From DQG towards DQG+T1+T2, one inequality at a time: the thiocyanate ion (NCS⁻), (8e, 8o)

The model geometry is linear, with these bond lengths in Å: C–S 1.66; C–N 1.18. H is the Coulomb Hamiltonian of 8 electrons in the 8 natural orbitals of a ¹A₁ CASSCF/cc-pVTZ solution, with 11 inner orbitals (7 a₁, 2 b₁, 2 b₂) kept full. This finite model is defined by its integrals in double precision, and its lower bounds say nothing about the continuum.

Orbitals (C2v labels; main atomic weights):
1 (a₁): σ(C–S); S 3p 41%, C 2s 39%
2 (a₁): σ(C–N); N 2p 51%, C 2p 33%
3 (b₁), 4 (b₂): π(C–N); N 2p 58%, C 2p 40%
5 (b₁), 6 (b₂): π*(C–N); C 2p 52%, N 2p 41%
7 (a₁): σ*(C–S, C–N); C 2s 47%, N 2p 18%, S 3p 17%
8 (a₁): σ*(C–S, C–N); C 2p 40%, S 3p 29%

The determinant Φ with occupations |22220000⟩ lies at −489.9362 hartree. E is H's lowest singlet eigenvalue, in millihartree (mEh) from there, and −E will be called the correlation energy. Starting from the DQG lower bound, how much does each short violated inequality of type T1 or T2 buy?

Energy bounds are rounded outwards (lower ones down, upper ones up). The gaps and percentages that follow come from the printed numbers.

⟨H⟩ is linear in the one- and two-electron density matrices (the moments), so its minimum under conditions that every state obeys is a lower bound, here certified in interval arithmetic. The minimizing moments are called the optimum. With annihilators a, occupations n = a†a and their total N, ⟨B†B⟩ ≥ 0 for any linear combination B of monomials aa (D), a†a† (Q) or a†a (G). For aaa (T1) or a†aa (T2), the three-electron terms cancel in ⟨B†B + BB†⟩ ≥ 0. The moments are spin-invariant, and obey the sum rules ⟨X(N − 8)⟩ = ⟨XS_z⟩ = 0 for X = 1 or a†a.

Full CI (492 ¹A₁ functions) gives a state Ψ with the leading weights |22220000⟩ 0.929, |22111100⟩ 0.016, |22022000⟩ 0.013, |22200200⟩ 0.013, |21121010⟩ 0.0043, |21210110⟩ 0.0043 and occupations 1.983, 1.980, 1.946, 1.946, 0.055, 0.055, 0.023, 0.014. Ψ proves E ≤ −135.542 and is numerically exact, so a lower bound's gap to that is its own slack. DQG gives E ≥ −148.05, a gap of 9.2% of the correlation energy, and DQG+T1+T2 gives E ≥ −136.298 (0.56%, in 2.1 s). Each step below finds a few monomials that expose a violation in the last optimum, imposes the condition on all their combinations (a small block of its matrix), and minimizes again. Progress is given as a share of the way from DQG to DQG+T1+T2. Moments are uncertified, and those of the DQG optimum include the occupations 1.977, 1.977, 1.939, 1.939, 0.062, 0.062, 0.026, 0.018.

Step 1. The optimum violates T1 on orbitals 1 [σ(C–S)], 5 [π*(C–N)] and 7, 8 [σ*(C–S, C–N)]. Take B₁ = a₇↑a₅↑a₁↓ and B₂ = a₈↑a₅↑a₁↓ (braces are anticommutators).
rounded mean of | Ψ | DQG
{B₁†, B₁} = n₁↓n₅↑n₇↑ + (1−n₁↓)(1−n₅↑)(1−n₇↑) = 1 − n₁↓ − n₅↑ − n₇↑ + n₁↓n₅↑ + n₁↓n₇↑ + n₅↑n₇↑ | 0.0055 | 0.0022
{B₂†, B₂} = n₁↓n₅↑n₈↑ + (1−n₁↓)(1−n₅↑)(1−n₈↑) | 0.0043 | −0.0003
{B₁†, B₂} = [n₁↓n₅↑ − (1−n₁↓)(1−n₅↑)]a†₇↑a₈↑ = −(1 − n₁↓ − n₅↑)a†₇↑a₈↑ | −0.0032 | −0.0027
The last column's −0.0003 for B₂ is already impossible, and the cross term makes it worse. For B = B₁ + B₂, ⟨B†B + BB†⟩ = 0.0022 − 0.0003 − 2×0.0027 = −0.0035, against 0.0034 in Ψ. Then E ≥ −147.99, up by 0.06, and 0.5% of the way.

Step 2. The optimum violates T1 on orbitals 1 [σ(C–S)], 6 [π*(C–N)] and 7, 8 [σ*(C–S, C–N)]. Take B₁ = a₇↑a₆↑a₁↓ and B₂ = a₈↑a₆↑a₁↓.
rounded mean of | Ψ | after step 1
{B₁†, B₁} = n₁↓n₆↑n₇↑ + (1−n₁↓)(1−n₆↑)(1−n₇↑) = 1 − n₁↓ − n₆↑ − n₇↑ + n₁↓n₆↑ + n₁↓n₇↑ + n₆↑n₇↑ | 0.0055 | 0.0020
{B₂†, B₂} = n₁↓n₆↑n₈↑ + (1−n₁↓)(1−n₆↑)(1−n₈↑) | 0.0043 | −0.0008
{B₁†, B₂} = [n₁↓n₆↑ − (1−n₁↓)(1−n₆↑)]a†₇↑a₈↑ = −(1 − n₁↓ − n₆↑)a†₇↑a₈↑ | −0.0032 | −0.0029
The last column's −0.0008 for B₂ is already impossible, and the cross term makes it worse. For B = B₁ + B₂, ⟨B†B + BB†⟩ = 0.0020 − 0.0008 − 2×0.0029 = −0.0046, against 0.0034 in Ψ. Then E ≥ −147.89, up by 0.10, and 1.4% of the way.

Step 3. The optimum violates T1 on orbitals 1 [σ(C–S)], 2 [σ(C–N)] and 7, 8 [σ*(C–S, C–N)]. Take B₁ = a₈↑a₇↑a₁↑ and B₂ = a₈↑a₇↑a₂↑.
rounded mean of | Ψ | after step 2
{B₁†, B₁} = n₁↑n₇↑n₈↑ + (1−n₁↑)(1−n₇↑)(1−n₈↑) = 1 − n₁↑ − n₇↑ − n₈↑ + n₁↑n₇↑ + n₁↑n₈↑ + n₇↑n₈↑ | 0.0016 | 0.0030
{B₂†, B₂} = n₂↑n₇↑n₈↑ + (1−n₂↑)(1−n₇↑)(1−n₈↑) | 0.0007 | −0.0002
{B₁†, B₂} = [n₇↑n₈↑ − (1−n₇↑)(1−n₈↑)]a†₁↑a₂↑ = −(1 − n₇↑ − n₈↑)a†₁↑a₂↑ | −0.0007 | −0.0023
The last column's −0.0002 for B₂ is already impossible, and the cross term makes it worse. For B = B₁ + B₂, ⟨B†B + BB†⟩ = 0.0030 − 0.0002 − 2×0.0023 = −0.0018, against 0.0009 in Ψ. Then E ≥ −147.60, up by 0.29, and 3.8% of the way.

Step 4. The optimum violates T1 on orbitals 1 [σ(C–S)], 3 [π(C–N)] and 5 [π*(C–N)]. Take B₁ = a₃↑a₁↓a₁↑ and B₂ = a₅↓a₅↑a₃↑.
rounded mean of | Ψ | after step 3
{B₁†, B₁} = n₁↑n₁↓n₃↑ + (1−n₁↑)(1−n₁↓)(1−n₃↑) = 1 − n₁↑ − n₁↓ − n₃↑ + n₁↑n₁↓ + n₁↑n₃↑ + n₁↓n₃↑ | 0.9624 | 0.9653
{B₂†, B₂} = n₃↑n₅↑n₅↓ + (1−n₃↑)(1−n₅↑)(1−n₅↓) | 0.0011 | 0.0005
{B₁†, B₂} = [n₃↑ + (1−n₃↑)]a†₁↑a†₁↓a₅↓a₅↑ = a†₁↑a†₁↓a₅↓a₅↑ | −0.0180 | −0.0445
In the last column the cross term's size exceeds the Cauchy–Schwarz limit √(0.9653×0.0005) = 0.0220. For B = B₁ + 15B₂, ⟨B†B + BB†⟩ = 0.9653 + 225×0.0005 − 30×0.0445 = −0.2572, against 0.6699 in Ψ. Then E ≥ −147.58, up by 0.02, and 4.0% of the way.

Step 5. The optimum violates T1 on orbitals 1 [σ(C–S)], 4 [π(C–N)] and 6 [π*(C–N)]. Take B₁ = a₄↑a₁↓a₁↑ and B₂ = a₆↓a₆↑a₄↑.
rounded mean of | Ψ | after step 4
{B₁†, B₁} = n₁↑n₁↓n₄↑ + (1−n₁↑)(1−n₁↓)(1−n₄↑) = 1 − n₁↑ − n₁↓ − n₄↑ + n₁↑n₁↓ + n₁↑n₄↑ + n₁↓n₄↑ | 0.9624 | 0.9656
{B₂†, B₂} = n₄↑n₆↑n₆↓ + (1−n₄↑)(1−n₆↑)(1−n₆↓) | 0.0011 | 0.0008
{B₁†, B₂} = [n₄↑ + (1−n₄↑)]a†₁↑a†₁↓a₆↓a₆↑ = a†₁↑a†₁↓a₆↓a₆↑ | −0.0180 | −0.0451
In the last column the cross term's size exceeds the Cauchy–Schwarz limit √(0.9656×0.0008) = 0.0278. For B = B₁ + 15B₂, ⟨B†B + BB†⟩ = 0.9656 + 225×0.0008 − 30×0.0451 = −0.2074, against 0.6699 in Ψ. Then E ≥ −147.54, up by 0.04, and 4.3% of the way.

Step 6. The optimum violates T1 on orbitals 1 [σ(C–S)], 3 [π(C–N)] and 5 [π*(C–N)]. Take B₁ = a₅↑a₁↓a₁↑ and B₂ = a₅↑a₃↓a₃↑.
rounded mean of | Ψ | after step 5
{B₁†, B₁} = n₁↑n₁↓n₅↑ + (1−n₁↑)(1−n₁↓)(1−n₅↑) = 1 − n₁↑ − n₁↓ − n₅↑ + n₁↑n₁↓ + n₁↑n₅↑ + n₁↓n₅↑ | 0.0306 | 0.0302
{B₂†, B₂} = n₃↑n₃↓n₅↑ + (1−n₃↑)(1−n₃↓)(1−n₅↑) | 0.0011 | 0.0002
{B₁†, B₂} = [n₅↑ + (1−n₅↑)]a†₁↑a†₁↓a₃↓a₃↑ = a†₁↑a†₁↓a₃↓a₃↑ | 0.0028 | 0.0054
In the last column the cross term's size exceeds the Cauchy–Schwarz limit √(0.0302×0.0002) = 0.0025. For B = B₁ − 4B₂, ⟨B†B + BB†⟩ = 0.0302 + 16×0.0002 − 8×0.0054 = −0.0098, against 0.0258 in Ψ. Then E ≥ −147.54, with no visible gain.

Step 7. The optimum violates T1 on orbitals 1 [σ(C–S)], 4 [π(C–N)] and 6 [π*(C–N)]. Take B₁ = a₆↑a₁↓a₁↑ and B₂ = a₆↑a₄↓a₄↑.
rounded mean of | Ψ | after step 6
{B₁†, B₁} = n₁↑n₁↓n₆↑ + (1−n₁↑)(1−n₁↓)(1−n₆↑) = 1 − n₁↑ − n₁↓ − n₆↑ + n₁↑n₁↓ + n₁↑n₆↑ + n₁↓n₆↑ | 0.0306 | 0.0302
{B₂†, B₂} = n₄↑n₄↓n₆↑ + (1−n₄↑)(1−n₄↓)(1−n₆↑) | 0.0011 | 0.0003
{B₁†, B₂} = [n₆↑ + (1−n₆↑)]a†₁↑a†₁↓a₄↓a₄↑ = a†₁↑a†₁↓a₄↓a₄↑ | 0.0028 | 0.0054
In the last column the cross term's size exceeds the Cauchy–Schwarz limit √(0.0302×0.0003) = 0.0030. For B = B₁ − 4B₂, ⟨B†B + BB†⟩ = 0.0302 + 16×0.0003 − 8×0.0054 = −0.0082, against 0.0258 in Ψ. Then E ≥ −147.53, up by 0.01, and 4.4% of the way.

Step 8. The optimum violates T1 on orbitals 1 [σ(C–S)], 2 [σ(C–N)] and 8 [σ*(C–S, C–N)]. For B = a₈↑a₂↑a₁↓, {B†, B} = n₁↓n₂↑n₈↑ + (1−n₁↓)(1−n₂↑)(1−n₈↑) = 1 − n₁↓ − n₂↑ − n₈↑ + n₁↓n₂↑ + n₁↓n₈↑ + n₂↑n₈↑ has the mean 0.0012 in Ψ, but −0.0006 in that optimum. Then E ≥ −147.51, up by 0.02, and 4.6% of the way.

Some later steps, taken in the same way:
step | type | the block's lowest eigenvalue | E ≥ | of the way | gap over −E
10 | T1 | −0.0013 | −147.37 | 5.8% | 8.7%
15 | T1 | −0.00086 | −147.10 | 8.1% | 8.5%
20 | T1 | −0.0017 | −146.73 | 11% | 8.3%
30 | T1 | −0.00086 | −146.28 | 15% | 7.9%
40 | T2 | −0.00077 | −145.97 | 18% | 7.7%

At step 10, withdrawing the block of step 1, 2, 3, 4, 5, 6, 7 or 8 would cost 0.07, 0.07, 0.29, 0.02, 0.02, 0.01, 0.01 or under 0.01 mEh. After step 40, the whole matrices still have an eigenvalue of −0.0036 in T1 and −0.0051 in T2.